The magnetization curve of the spin-(1, ½, 1) XXZ branched chain with single-ion anisotropy

Each cell n ∈ ℤ has spins aₙ, bₙ and cₙ of lengths 1, ½ and 1 (ħ = 1), and

H = H₀ − h Sᶻ_total, with H₀ = Σₙ [aˣₙcˣₙ + aʸₙcʸₙ + cˣₙaˣₙ₊₁ + cʸₙaʸₙ₊₁ + 3 (aᶻₙcᶻₙ + cᶻₙaᶻₙ₊₁ + aᶻₙbᶻₙ) + aˣₙbˣₙ + aʸₙbʸₙ + 2 [(aᶻₙ)² + (cᶻₙ)²]].

Bound M, the ground state's Sᶻ per cell, for h ≥ 0.

Bounds on energies, M and h are rounded outwards (lower ones down, upper ones up). Widths come from the printed bounds.

Let e(h) be the ground-state energy per cell. At h = 4, the translates of

K = aˣ₁cˣ₁ + aʸ₁cʸ₁ + cˣ₁aˣ₂ + cʸ₁aʸ₂ + 3 aᶻ₁cᶻ₁ + 3 cᶻ₁aᶻ₂ + aˣ₁bˣ₁ + aʸ₁bʸ₁ + 3 aᶻ₁bᶻ₁ + 1.4 (aᶻ₁)² + 0.6 (aᶻ₂)² + 2 (cᶻ₁)² − 1.9 aᶻ₁ − 2.1 aᶻ₂ − 4 bᶻ₁ − 4 cᶻ₁

add up to H. The lowest sectors of K begin at −5.946 for total Sᶻ = −½ (13 states), −5.9591 for ½ (13), −5.557 for 3/2 (9) and −3.681 for 5/2 (4). So e(4) ≥ −5.960.

Below, L ≤ e comes in the same way from clusters of up to seven spins, with the best added operator that cancels between translates. These are separate certificates, which are not printed, and L(4) = −5.9069 improves on the bound from K. A matrix-product state with ⟨H₀⟩ ≤ ε and magnetization m (both rounded safely) gives e ≤ U = ε − hm, rounded up. Reversing all spins shows that M ≥ 0 for h > 0. A ground state at h is a trial state at h′, so (h′ − h)M ≤ U(h) − L(h′), and the best h′ on each side gives the last column. A cluster certificate proves M = 2.5 for h > 10.929.

h | ε | m | U | L | proved M
0 | −3.9052 | 0.5 | −3.9052 | −3.9067 | within ±0.51
1 | −3.9052 | 0.5 | −4.4052 | −4.4065 | 0.4985 to 0.5006
2 | −3.9052 | 0.5 | −4.9052 | −4.9064 | 0.4992 to 0.5009
3 | −3.9052 | 0.5 | −5.4052 | −5.4065 | 0.4995 to 0.5017
4 | −3.9052 | 0.5 | −5.9052 | −5.9069 | 0.499 to 0.581
5 | −2.4668 | 0.7964 | −6.4488 | −6.486 | 0.54 to 1.11
6 | 0.5723 | 1.3493 | −7.5235 | −7.549 | 1.03 to 1.51
7 | 1.4865 | 1.5 | −9.0135 | −9.026 | 1.464 to 1.512
8 | 1.4865 | 1.5 | −10.5135 | −10.525 | 1.487 to 1.585
9 | 2.9442 | 1.6642 | −12.0336 | −12.098 | 1.50 to 1.86
10 | 5.6527 | 1.9501 | −13.8483 | −13.893 | 1.75 to 2.16
11 | 11.5 | 2.5 | −16 | −16 | 2.5

The trial energy −3.9052 − 0.5h exceeds L(0) by at most 0.0015 and L(4) by at most 0.0017, so 0.5 − 0.0015/h ≤ M ≤ 0.5 + 0.0017/(4 − h) in between. For 1 ≤ h ≤ 3, this keeps M within 0.4985 to 0.5017, where 1/2 is 1/5 of saturation. The trial state at h = 0 has, averaged over n, ⟨aᶻₙ⟩ = −0.930, ⟨bᶻₙ⟩ = 0.482, ⟨cᶻₙ⟩ = 0.948, ⟨aˣₙcˣₙ + aʸₙcʸₙ⟩ = −0.319, ⟨cˣₙaˣₙ₊₁ + cʸₙaʸₙ₊₁⟩ = −0.319, ⟨aᶻₙcᶻₙ⟩ = −0.909, ⟨cᶻₙaᶻₙ₊₁⟩ = −0.909, ⟨aˣₙbˣₙ + aʸₙbʸₙ⟩ = −0.186, ⟨aᶻₙbᶻₙ⟩ = −0.466, ⟨(aᶻₙ)²⟩ = 0.935 and ⟨(cᶻₙ)²⟩ = 0.950.

The trial energy 1.4865 − 1.5h exceeds L(6) by at most 0.0355 and L(8) by at most 0.0115, so 1.5 − 0.0355/(h − 6) ≤ M ≤ 1.5 + 0.0115/(8 − h) in between. For 7.25 ≤ h ≤ 7.75, this keeps M within 1.471 to 1.546, where 3/2 is 3/5 of saturation. The trial state at h = 7 has, averaged over n, ⟨aᶻₙ⟩ = 0.108, ⟨bᶻₙ⟩ = 0.490, ⟨cᶻₙ⟩ = 0.902, ⟨aˣₙcˣₙ + aʸₙcʸₙ⟩ = −0.433, ⟨cˣₙaˣₙ₊₁ + cʸₙaʸₙ₊₁⟩ = −0.433, ⟨aᶻₙcᶻₙ⟩ = 0.051, ⟨cᶻₙaᶻₙ₊₁⟩ = 0.051, ⟨aˣₙbˣₙ + aʸₙbʸₙ⟩ = −0.133, ⟨aᶻₙbᶻₙ⟩ = 0.044, ⟨(aᶻₙ)²⟩ = 0.116 and ⟨(cᶻₙ)²⟩ = 0.907.

At h = 2, the rows 0 and 4 give (−3.9067 + 4.9052)/2 ≤ M ≤ (−4.9052 + 5.9069)/2. That interval depends on the cluster (a run of sites in the order a₁, b₁, c₁, a₂, …) as follows. The row a₁…a₂ beats the −5.960 of K on the same cluster, because K has only simple weights and no other added operator.

best of up to three clusters of each length, by the sum of both L | L(0) | L(4) | M(2) | width, as a part of saturation | time
a₁…a₂ | −4.234 | −5.946 | 0.33 to 0.53 | 8.0% | 0.1 s
c₁…a₃ | −3.932 | −5.924 | 0.486 to 0.510 | 0.96% | 0.3 s
a₁…c₂ | −3.924 | −5.923 | 0.490 to 0.509 | 0.76% | 0.6 s
first table (up to 7 spins) | −3.9067 | −5.9069 | 0.4992 to 0.5009 | 0.068% | 4 s

The rounded table can't prove an exactly flat plateau, but it limits how wide one can be. A state of magnetization M has ⟨H₀⟩ ≥ L + hM for every row of the first table. To be a ground state it must lie at or below every trial energy, which is possible only between the fields listed here for chosen values of M.

M | ⟨H₀⟩ ≥ | lowest h | highest h
1/2 | −3.9064 | 0 | (−2.4668 + 3.9064)/(0.7964 − 0.5) ≤ 4.86
3/2 | 1.475 | (1.475 − 0.5723)/(1.5 − 1.3493) ≥ 5.99 | (2.9442 − 1.475)/(1.6642 − 1.5) ≤ 8.95